Interstitial ordering on the hexagonal lattice of chains, with V₁, V₂, V₄, W₁ and W₂

The infinite hexagonal lattice of chains consists of the integer points (x, y, z), with metric R² = 3x² + 3xy + 3y² + 2z². Each site has an occupation n = 0 or 1, and H = Σ V nᵢnⱼ + Σ W nᵢnⱼnₖ, counting each pair once, with couplings labelled by symmetry class. The particles model guest atoms in the octahedral holes of an hcp metal, ignoring any lower symmetry of the host. W₁ acts on every image of the equilateral triangle (0,0,0), (1,0,0), (0,1,0) (2 per site). W₂ acts on every image of the right triangle (0,0,0), (1,0,0), (0,0,1) (12 per site).

class | R² | example | pairs per site
1 | 2 | (0,0,0) to (0,0,1) | 1
2 | 3 | (0,0,0) to (1,0,0) | 3
4 | 8 | (0,0,0) to (0,0,2) | 1

Bound the least energy per site E₀ at each filling θ from 0 to 1, for (V₁, V₂, V₄, W₁, W₂) = (20, −9, 1, 1, 1), (−6, 2, 1, 1, 1), (20, 17, 9, −6, 9), (−8, 2, 2, −1, 1) and (3, −1, −1, 1, 1).

With spatial averages θ = ⟨n⟩, P = ⟨nᵢnⱼ⟩ and T = ⟨nᵢnⱼnₖ⟩, the energy per site is E = V₁P₁ + 3V₂P₂ + V₄P₄ + 2W₁T₁ + 12W₂T₂. An inequality that holds in every state of a small cluster can be averaged over all the cluster's symmetry images. That makes it a linear constraint on these moments in any configuration, periodic or not. Below, a, b, c, … are the values on a cluster's sites, in order, and brackets give the classes of their pairs. Coexisting domains of two structures attain the chord between their points (θ, E). Kanamori's method proves a chord to be E₀ by writing E minus the chord as a sum of nonnegative terms.

For (20, −9, 1, 1, 1), E = 20P₁ − 27P₂ + P₄ + 2T₁ + 12T₂. A search of periodic cells suggests these structures, with moments (θ, P₁, P₂, P₄, T₁, T₂):
I: the empty lattice; (0, 0, 0, 0, 0, 0); E = 0
II: particles only where z ≡ 0 mod 3 (3-site cell); (1/3, 0, 1/3, 0, 1/3, 0); E = −25/3
III: particles only where z ≡ 0 mod 2 (2-site cell); (1/2, 0, 1/2, 1/2, 1/2, 0); E = −12
IV: vacancies only where z ≡ 0 mod 3 (3-site cell); (2/3, 1/3, 2/3, 1/3, 2/3, 1/3); E = −17/3
V: the full lattice; (1, 1, 1, 1, 1, 1); E = 8

On the right triangle a (0,0,0), b (1,0,0), c (0,0,1) [ac in class 1; abc in T₂], L₁ = ⟨ac(1−b)⟩ = P₁ − T₂ ≥ 0.
On the right triangle a (0,0,0), b (1,0,0), c (0,0,1) [ac in class 1; ab in 2; abc in T₂], L₂ = ⟨a(1−b)(1−c)⟩ = θ − P₁ − P₂ + T₂ ≥ 0.
On (0,0,0), (1,0,0), (0,1,0) [all pairs in class 2; abc in T₁], ⟨a(1−b)(1−c) + b(1−a)(1−c) + c(1−a)(1−b)⟩ = 3θ − 6P₂ + 3T₁, so L₃ = θ − 2P₂ + T₁ ≥ 0.
Chord I–II is exact, as E + 25θ = 11L₁ + 23L₂ + 2L₃ + 32P₁ + P₄ ≥ 0.
On (0,0,0), (0,0,1), (0,0,2) [ab, bc in 1; ac in 4], the integer N = a+b+c has ⟨N⟩ = 3θ and ⟨N²⟩ = 3θ + 4P₁ + 2P₄, so (N−1)(N−2) ≥ 0 gives L₄ = 1 − 3θ + 2P₁ + P₄ ≥ 0.
Chord II–III is exact, as E − (−22θ − 1) = 11L₁ + 23L₂ + 2L₃ + L₄ + 30P₁ ≥ 0.
On (0,0,0), (0,0,1) [in class 1], L₅ = ⟨(1−a)(1−b)⟩ = 1 − 2θ + P₁ ≥ 0.
Chord III–IV is exact, as E − (38θ − 31) = 11L₁ + 23L₂ + 2L₃ + L₄ + 30L₅ ≥ 0.
On (0,0,0), (0,0,2) [in class 4], L₆ = ⟨(1−a)(1−b)⟩ = 1 − 2θ + P₄ ≥ 0.
Chord IV–V is exact, as E − (41θ − 33) = 11L₁ + 23L₂ + 2L₃ + 32L₅ + L₆ ≥ 0.

So at chemical potential μ the ground state has θ = 1/3 for −25 < μ < −22, θ = 1/2 for −22 < μ < 38 and θ = 2/3 for 38 < μ < 41. A linear program at fixed θ also bounds E₀, starting from the range that the one-site moment leaves each term alone (Fréchet's inequalities). The table gives its bound at the θ of II, III and IV as larger clusters are admitted, and the worst gap there, relative to the 49/4 by which III beats a random arrangement with the same θ, which has E = 1/4.

θ | 1/3 | 1/2 | 2/3 | gap
each term alone (Fréchet) | −9 | −27/2 | −11 | 44%
plus L on ≤ 3 sites | −25/3 | −12 | −17/3 | 0

For (−6, 2, 1, 1, 1), E = −6P₁ + 6P₂ + P₄ + 2T₁ + 12T₂. The candidates are:
I: θ = 0, E = 0
VI: particles only where x − y ≡ 0 mod 3 (3-site cell); (1/3, 1/3, 0, 1/3, 0, 0); E = −5/3
VII: vacancies only where 3x − 3y − z ≡ 0, 1, 4, 5 mod 9 (9-site cell); (5/9, 1/3, 2/9, 1/9, 0, 1/9); E = 7/9
VIII: vacancies only where x − y − z ≡ 0 mod 3 (3-site cell); (2/3, 1/3, 1/3, 1/3, 0, 1/6); E = 7/3
IX: vacancies only where 2x − 2y − z ≡ 0 mod 6 (6-site cell); (5/6, 2/3, 2/3, 2/3, 1/2, 1/2); E = 23/3
V: θ = 1, E = 15

On a (0,0,−1), b (0,0,0), c (1,0,0), d (0,1,0), e (0,0,1), add these lines, whose means follow the arrows:
  b → θ
  −(ab + be) → −2P₁
  −(bc + bd) → −2P₂
  ae → P₄
  bcd → T₁
  abc + abd + bce + bde → 4T₂
Over 2⁵ states the least sum is 0, so L₇ = θ − 2P₁ − 2P₂ + P₄ + T₁ + 4T₂ ≥ 0.
Chord I–VI is exact, as E + 5θ = 4L₂ + L₇ + 12P₂ + T₁ + 4T₂ ≥ 0.
On the sites of L₃, L₈ = ⟨(1−a)(1−b)(1−c)⟩ = 1 − 3θ + 3P₂ − T₁ ≥ 0.
On the tetrahedron a (0,0,0), b (1,0,0), c (0,1,0), d (0,0,1) [ad in 1; ab, ac in 2; abc in T₁; abd, acd in T₂], L₉ = ⟨abcd + a(1−b)(1−c)(1−d)⟩ = θ − P₁ − 2P₂ + T₁ + 2T₂ ≥ 0.
Chord VI–VII is exact, as E − (11θ − 16/3) = L₇ + (16/3)L₈ + 4L₉ + (7/3)T₁ ≥ 0.
Chord VII–VIII is exact, as E − (14θ − 7) = L₆ + 6L₈ + 6L₉ + 2T₁ ≥ 0.
On a (0,0,0), b (1,0,0), c (0,1,0), d (0,0,1), e (1,0,1), f (0,1,1), add:
  −2(ad + be + cf) → −6P₁
  −2(ab + ac + bc + de + df + ef) → −12P₂
  2(abc + def) → 4T₁
  abd + abe + acd + acf + ade + adf + bce + bcf + bde + bef + cdf + cef → 12T₂
Over 2⁶ states the least sum is −4, so L₁₀ = 2 − 3P₁ − 6P₂ + 2T₁ + 6T₂ ≥ 0.
Chord VIII–IX is exact, as E − (32θ − 19) = 12L₃ + L₆ + 14L₈ + 2L₁₀ ≥ 0.
Chord IX–V is exact, as E − (44θ − 29) = 12L₂ + 24L₃ + 6L₅ + L₆ + 22L₈ ≥ 0.
So θ = 1/3 for −5 < μ < 11, θ = 5/9 for 11 < μ < 14, θ = 2/3 for 14 < μ < 32 and θ = 5/6 for 32 < μ < 44. At θ = 1/3 the linear program's bound, with Fréchet's inequalities always kept, drops from −5/3 to −2 without L₇. No other single L matters there.

For (20, 17, 9, −6, 9), E = 20P₁ + 51P₂ + 9P₄ − 12T₁ + 108T₂. The candidates are:
I: θ = 0, E = 0
X: particles only where x − y − z ≡ 0 mod 3 (3-site cell); (1/3, 0, 0, 0, 0, 0); E = 0
XI: particles only where y + z ≡ 0 mod 2 (2-site cell); (1/2, 0, 1/6, 1/2, 0, 0); E = 13
VIII: θ = 2/3, E = 134/3
IX: θ = 5/6, E = 304/3
V: θ = 1, E = 176

On the sites of L₃, ⟨ab(1−c) + ac(1−b) + bc(1−a)⟩ = 3P₂ − 3T₁, so L₁₁ = P₂ − T₁ ≥ 0.
Chord I–X is exact, as E = 12L₁₁ + 20P₁ + 39P₂ + 9P₄ + 108T₂ ≥ 0.
Chord X–XI is exact, as E − (78θ − 26) = 9L₄ + 17L₈ + 2P₁ + 5T₁ + 108T₂ ≥ 0.
On the rectangle a (0,0,0), b (1,0,0), c (0,0,1), d (1,0,1), add:
  −(a + b + c + d) → −4θ
  abc + abd + acd + bcd → 4T₂
Over 2⁴ states the least sum is −2, so L₁₂ = 1 − 2θ + 2T₂ ≥ 0.
Chord XI–VIII is exact, as E − (190θ − 82) = 9L₄ + 2L₅ + 17L₈ + 54L₁₂ + 5T₁ ≥ 0.
Chord VIII–IX is exact, as E − (340θ − 182) = 15L₃ + 74L₅ + 9L₆ + 63L₈ + 18L₁₀ ≥ 0.
Chord IX–V is exact, as E − (448θ − 272) = 108L₂ + 123L₃ + 128L₅ + 9L₆ + 135L₈ ≥ 0.
So θ = 1/3 for 0 < μ < 78, θ = 1/2 for 78 < μ < 190, θ = 2/3 for 190 < μ < 340 and θ = 5/6 for 340 < μ < 448. At θ = 2/3 the linear program's bound drops from 134/3 to 122/3 without L₈. No other single L matters there.

For (−8, 2, 2, −1, 1), E = −8P₁ + 6P₂ + 2P₄ − 2T₁ + 12T₂. The candidates are:
I: θ = 0, E = 0
VI: θ = 1/3, E = −2
VII: θ = 5/9, E = 2/9
XII: vacancies only where 2x − 2y − z ≡ 0, 1 mod 6 (6-site cell); (2/3, 1/2, 1/3, 1/3, 0, 1/4); E = 5/3
XIII: vacancies only where 3x − 3y − z ≡ 0, 1 mod 9 (9-site cell); (7/9, 2/3, 5/9, 5/9, 1/3, 4/9); E = 34/9
IX: θ = 5/6, E = 5
V: θ = 1, E = 10

Chord I–VI is exact, as E + 6θ = 4L₂ + 2L₇ + 4L₁₁ + 10P₂ ≥ 0.
On the sites of L₇, add:
  3b → 3θ
  −2(ab + be) → −4P₁
  −2(bc + bd) → −4P₂
  ae → P₄
  bcd → T₁
  abc + abd + bce + bde → 4T₂
Over 2⁵ states the least sum is 0, so L₁₃ = 3θ − 4P₁ − 4P₂ + P₄ + T₁ + 4T₂ ≥ 0.
On the sites of L₁₀, add:
  −(a + b + c + d + e + f) → −6θ
  −(ad + be + cf) → −3P₁
  abd + abe + acd + acf + ade + adf + bce + bcf + bde + bef + cdf + cef → 12T₂
Over 2⁶ states the least sum is −3, so L₁₄ = 1 − 2θ − P₁ + 4T₂ ≥ 0.
Chord VI–VII is exact, as E − (10θ − 16/3) = (1/2)L₇ + (13/3)L₈ + (3/2)L₁₃ + L₁₄ + (1/3)T₁ ≥ 0.
On the sites of L₇, add:
  2b − (a + e) → 0
  −(ab + be) → −2P₁
  −2(bc + bd) → −4P₂
  ae → P₄
  bcd → T₁
  abc + abd + bce + bde → 4T₂
Over 2⁵ states the least sum is −1, so L₁₅ = 1 − 2P₁ − 4P₂ + P₄ + T₁ + 4T₂ ≥ 0.
Chord VII–XII is exact, as E − (13θ − 7) = 6L₈ + 2L₉ + L₁₃ + L₁₅ ≥ 0.
On the sites of L₄, (a−b+c)(a−b+c−1) ≥ 0 gives L₁₆ = θ − 2P₁ + P₄ ≥ 0.
Chord XII–XIII is exact, as E − (19θ − 11) = L₆ + 6L₈ + 2L₁₀ + L₁₆ ≥ 0.
Chord XIII–IX is exact, as E − (22θ − 40/3) = 4L₂ + 4L₃ + 2L₆ + (26/3)L₈ + (4/3)L₁₀ ≥ 0.
Chord IX–V is exact, as E − (30θ − 20) = 12L₂ + 12L₃ + 4L₅ + 2L₆ + 14L₈ ≥ 0.
So θ = 1/3 for −6 < μ < 10, θ = 5/9 for 10 < μ < 13, θ = 2/3 for 13 < μ < 19, θ = 7/9 for 19 < μ < 22 and θ = 5/6 for 22 < μ < 30.

For (3, −1, −1, 1, 1), E = 3P₁ − 3P₂ − P₄ + 2T₁ + 12T₂. The candidates are:
I: θ = 0, E = 0
XIV: particles only where 2x − 2y + 3z ≡ 0, 2 mod 6 (6-site cell); (1/3, 0, 1/6, 1/3, 0, 0); E = −5/6
XI: θ = 1/2, E = −1
XV: vacancies only where 2x − 2y + 3z ≡ 0, 1 mod 6 (6-site cell); (2/3, 1/3, 1/3, 2/3, 0, 1/6); E = 4/3
XVI: vacancies only where 2x − 2y + 3z ≡ 0 mod 6 (6-site cell); (5/6, 2/3, 2/3, 5/6, 1/2, 1/2); E = 37/6
V: θ = 1, E = 13

On the sites of L₆, L₁₇ = ⟨b(1−a)⟩ = θ − P₄ ≥ 0.
Chord I–XIV is exact, as E + (5/2)θ = (3/2)L₃ + L₁₇ + 3P₁ + (1/2)T₁ + 12T₂ ≥ 0.
On the sites of L₁₀, add:
  5(ad + be + cf) → 15P₁
  −3(ab + ac + bc + de + df + ef) → −18P₂
  6(abc + def) → 12T₁
  −(abd + abe + acd + acf + ade + adf + bce + bcf + bde + bef + cdf + cef) → −12T₂
Over 2⁶ states the least sum is −3, so L₁₈ = 1 + 5P₁ − 6P₂ + 4T₁ − 4T₂ ≥ 0.
Chord XIV–XI is exact, as E − (−θ − 1/2) = L₁₇ + (1/2)L₁₈ + (1/2)P₁ + 14T₂ ≥ 0.
Chord XI–XV is exact, as E − (14θ − 8) = 4L₅ + (7/2)L₁₄ + L₁₇ + (1/2)L₁₈ ≥ 0.
Chord XV–XVI is exact, as E − (29θ − 18) = 3L₃ + 9L₅ + 5L₈ + 2L₁₀ + L₁₇ ≥ 0.
Chord XVI–V is exact, as E − (41θ − 28) = 12L₂ + 15L₃ + 15L₅ + 13L₈ + L₁₇ ≥ 0.
So θ = 1/3 for −5/2 < μ < −1, θ = 1/2 for −1 < μ < 14, θ = 2/3 for 14 < μ < 29 and θ = 5/6 for 29 < μ < 41. At θ = 1/2 the linear program's bound drops from −1 to −5/4 without L₁₈. No other single L matters there.

The searches whose results were kept took 2 s.